Certified bond orders and spin correlations of a C₁₂H₁₂ hydrocarbon with one hexagon in the Pariser–Parr–Pople model

The molecule is C₁₂H₁₂, with the SMILES C=CC(=C)C=Cc1ccccc1. Its 12 carbons, numbered in that order, have one π orbital each, and the 12 bonds are 1–2–3–4, 5–6–…–12, 3–5 and 7–12. The Hamiltonian is H = −t Σ hᵢⱼ + U Σ nᵢ↑nᵢ↓ + Σ Vᵢⱼ(nᵢ − 1)(nⱼ − 1), where hᵢⱼ = Σσ (c†ᵢσ cⱼσ + h.c.) hops along a bond. Here t = 2.4 eV and U = 11.13 eV. The geometry is idealized as flat, with bonds of 1.4 Å, regular rings, radial bonds from the rings and 120° angles in the chains; 1–2–3–5, 2–3–5–6, 3–5–6–7 and 5–6–7–12 are trans. The last sum has each pair of atoms once. At r Å apart, Vᵢⱼ is the Mataga–Nishimoto form U/(1 + Ur/14.4) rounded to 0.01 eV, which at the shortest distances gives 5.35 eV at 1.40 Å, 3.87 eV at 2.425 Å and 3.52 eV at 2.80 Å.

Consider the lowest state of this finite lattice model with 12 π electrons and total spin S = Sᶻ = 0, or the equal mixture if there are several. We bound its expectation values of 11 local operators X, such as h₁₂, n₄↑n₄↓ and S₁·S₂. A bond's order is ⟨hᵢⱼ⟩/2.

Bounds are rounded outwards (lower ones down, upper ones up, after a tiny safety margin that can shift even round values). Ratios and percentages come from the printed numbers.

The Hückel levels are ±5.214, ±4.553, ±3.226, ±2.400, ±1.984 and ±1.048 eV, so 12 free electrons close a shell below a gap of 2.096 eV. Atom by atom, the frontier orbitals are (0.31, 0.14, −0.25, −0.58, 0.33, 0.40, −0.16, −0.23, 0.06, 0.26, 0.06, −0.23) at −1.048 eV and (0.31, −0.14, −0.25, 0.58, −0.33, 0.40, 0.16, −0.23, −0.06, 0.26, −0.06, −0.23) at 1.048 eV. A Lanczos vector of spin 0 over 853,776 determinants shows that the lowest singlet has ⟨H⟩ ≤ −22.3634 eV, against −19.5538 eV for the best determinant found, a correlation energy of 2.8096 eV. So that singlet's ⟨X⟩ lies between the least and greatest values over all moments that obey its ceiling on ⟨H⟩, make ⟨A†B⟩ a positive semidefinite matrix, and have ⟨A†Z⟩ = 0 for Z = Σnᵢ − 12 and the total Sᶻ and S⁺. They are also invariant under spin rotations and particle–hole conjugation. A and B run over 1, cᵢσ, nᵢ, nᵢ↑nᵢ↓, cᵢ↑cᵢ↓ and the spins Sᵢ and the families below, together with adjoints, spin-rotated images and i ↔ j.

level | added | moments | ⟨H⟩ ≥ | room under the ceiling | room/correlation energy | seconds for all X
1 | nᵢ↓cᵢ↑ on the 12 atoms | 408 | −25.9513 | 3.5879 | 128% | 2.6
2 | c†ᵢσ cⱼσ′ and cᵢσ cⱼσ′ on the 12 bonds | 882 | −23.9407 | 1.5773 | 56% | 13
3 | Sᶻᵢcⱼ↑ + S⁻ᵢcⱼ↓ on the 12 bonds; nᵢcⱼ↑ on the 12 bonds | 1778 | −23.0115 | 0.6481 | 23% | 62
4 | stationarity conditions, ⟨[H, A†B]⟩ = 0, true of any eigenstate, for A and B of the form cᵢ↑ or nᵢ↓cᵢ↑ | 1910 | −23.0115 | 0.6481 | 23% | 83

Each end of each interval on ⟨X⟩ has its own verified certificate.

X | free electrons | level 1 | level 2 | level 3 | level 4 | trial state
h₁₂ | 1.821 | [−0.46, 2.01] | [0.33, 2.00] | [0.837, 1.945] | [0.837, 1.945] | 1.593
h₂₃ | 0.809 | [−0.75, 1.92] | [−0.21, 1.70] | [0.101, 1.391] | [0.101, 1.391] | 0.704
h₃₄ | 1.604 | [−0.60, 2.01] | [0.13, 1.95] | [0.638, 1.849] | [0.638, 1.849] | 1.451
h₃₅ | 0.870 | [−0.74, 1.95] | [−0.16, 1.75] | [0.162, 1.463] | [0.162, 1.463] | 0.742
h₅₆ | 1.632 | [−0.60, 2.01] | [0.23, 1.96] | [0.709, 1.853] | [0.709, 1.853] | 1.486
h₁₂ − h₂₃ | 1.012 | [−1.92, 2.52] | [−1.04, 2.06] | [−0.376, 1.721] | [−0.376, 1.721] | 0.889
n₄↑n₄↓ | 0.250 | [−0.01, 0.48] | [0.00, 0.33] | [0.021, 0.239] | [0.021, 0.239] | 0.115
n₇↑n₇↓ | 0.250 | [0.00, 0.46] | [0.04, 0.37] | [0.082, 0.289] | [0.082, 0.289] | 0.178
S₁·S₂ | −0.311 | [−0.75, 0.75] | [−0.72, 0.03] | [−0.654, −0.204] | [−0.654, −0.204] | −0.492
S₄·S₅ | 0.000 | [−0.74, 0.74] | [−0.51, 0.59] | [−0.330, 0.479] | [−0.330, 0.479] | 0.072
S₆·S₇ | −0.070 | [−0.72, 0.72] | [−0.57, 0.26] | [−0.409, 0.102] | [−0.409, 0.102] | −0.095

Level 3 proves that the interaction lowers ⟨n₄↑n₄↓⟩. No level proves that bond 1–2 has a higher order than 2–3, that the interaction lowers ⟨S₁·S₂⟩, that the spins on atoms 4 and 5 are ferromagnetically correlated or that the interaction lowers ⟨n₇↑n₇↓⟩, as in the trial state. Subtracting level 4's intervals of h₁₂ and h₂₃ would give [−0.554, 1.844], 1.14 times as wide as bounding the difference itself. Stationarity narrows no interval at these digits.

A worse trial state raises the ceiling. At level 3 the interval for h₂₃ then grows like this:

ceiling raised by | room | interval | width/√room
0 | 0.6481 | [0.101, 1.391] | 1.6
0.6 | 1.2481 | [−0.142, 1.599] | 1.6
2 | 2.6481 | [−0.538, 1.862] | 1.5
10 | 10.6481 | [−1.782, 2.001] | 1.2

From the first row to the third, the width goes as the room to the power 0.44, near the ½ expected if the least energy at fixed ⟨X⟩ is quadratic in ⟨X⟩.